Extinction rate of two strains with mutation

Each site of an infinite chain is empty (0) or holds a particle (of strain A or B). Strings of adjacent sites change as follows:
A → 0 at rate 1
B → 0 at rate 1
A → B at rate 0.75
B → A at rate 0.25
A0 → AA and 0A → AA at rate 1 each
B0 → BB and 0B → BB at rate 0.25 each
Bound the gap α above the empty state: the supremum of the rates at which the mean particle number decays exponentially from every finite start.

Bounds are rounded outwards (lower ones down, upper ones up). The percentage width comes from the printed bounds.

Let [w] count the occurrences of a pattern w, with * for any site, and let a prime denote the expected rate of change. Empty sites can be eliminated, as in [A0] = [A] − [AA] − [AB]. Then
[A]′ = 0.25[A] + 0.25[B] − 2[AA] − [AB] − [BA]
[B]′ = 0.75[A] − 0.75[B] − 0.25[AB] − 0.25[BA] − 0.5[BB]
[AA]′ = 2[A] − 5.5[AA] − 0.75[AB] − 0.75[BA] + 2[A*A] − 2[AAA] − 2[ABA]
[AB]′ = 0.75[AA] − 3[AB] + 0.25[BB] + 1.25[A*B] − 1.25[AAB] − 1.25[ABB]
[BA]′ = 0.75[AA] − 3[BA] + 0.25[BB] + 1.25[B*A] − 1.25[BAA] − 1.25[BBA]
[BB]′ = 0.5[B] + 0.5[AB] + 0.5[BA] − 3[BB] + 0.5[B*B] − 0.5[BAB] − 0.5[BBB]

Lower bounds. These equations need not close. It is enough to find a combination F, at least a multiple of the particle number, with F′ ≤ −γF in every finite configuration; then α ≥ γ.
- F = 50[A] + 11[B] has F′ = 20.75[A] + 4.25[B] − 100[AA] − 52.75[AB] − 52.75[BA] − 5.5[BB]. On the configurations A, B, AA, AB, BA, BB, −F′/F is −0.42, −0.39, 0.59, 0.45, 0.45, −0.14. In general −F′ + 0.42F = 0.25[A] + 0.37[B] + 100[AA] + 52.75[AB] + 52.75[BA] + 5.5[BB] ≥ 0, which does not show decay.
- F = 30[A] + 14[B] − 14[AA] − 9[AB] − 9[BA] − 4[BB] = 16[A] + 10[B] + 9[0A] + 4[0B] + 5[A0] has F′ = −10[A] − 5[B] + 3.5[AA] + 2[AB] + 2[BA] + 0.5[BB] − 28[A*A] − 11.25[A*B] + 28[AAA] + 11.25[AAB] + 28[ABA] + 11.25[ABB] − 11.25[B*A] − 2[B*B] + 11.25[BAA] + 2[BAB] + 11.25[BBA] + 2[BBB]. On the configurations A, B, AA, AB, BA, BB, −F′/F is 0.33, 0.36, 0.36, 0.37, 0.37, 0.40. In general −F′ − 0.33F = 0.1[A] + 0.38[B] + 1.12[AA] + 0.97[AB] + 0.97[BA] + 0.82[BB] + 28[A0A] + 11.25[A0B] + 11.25[B0A] + 2[B0B] ≥ 0, so α ≥ 0.33.

Upper bounds. Ending the process once its particles span more than 2 sites only speeds the decay. The shapes A, B, AA, AB, BA, BB then have the generator G = [[−3.75,0.75,2,0,0,0], [0.25,−1.75,0,0,0,0.5], [2,0,−5.5,0.75,0.75,0], [1,1,0.25,−4.25,0,0.75], [1,1,0.25,0,−4.25,0.75], [0,2,0,0.25,0.25,−3]]. The vector f = (24, 35, 20, 29, 29, 42) has −Gf = (23.75, 34.25, 18.5, 27.75, 27.75, 41.5) ≤ 0.990f, so α ≤ 0.990. Widths 1, 2, 3, 5, 7 with f optimized give 1.67, 0.979, 0.731, 0.526, 0.456 (the last in 2 s).

An F with F′ ≥ −γF likewise gives α ≤ γ. Linear programs over the patterns up to each length, verified in integers, give:
length | α ≥ | α ≤ | seconds
1 | fails (≈ −0.41) | 1.00 | 0.2
2 | 0.367 | 0.623 | 0.2
3 | 0.404 | 0.519 | 0.3
4 | 0.411 | 0.472 | 0.8
5 | 0.413 | 0.447 | 8

So 0.413 ≤ α ≤ 0.447, a width of 7.6% of the upper bound. Of the lengths tried, 2 is the first to prove exponential extinction.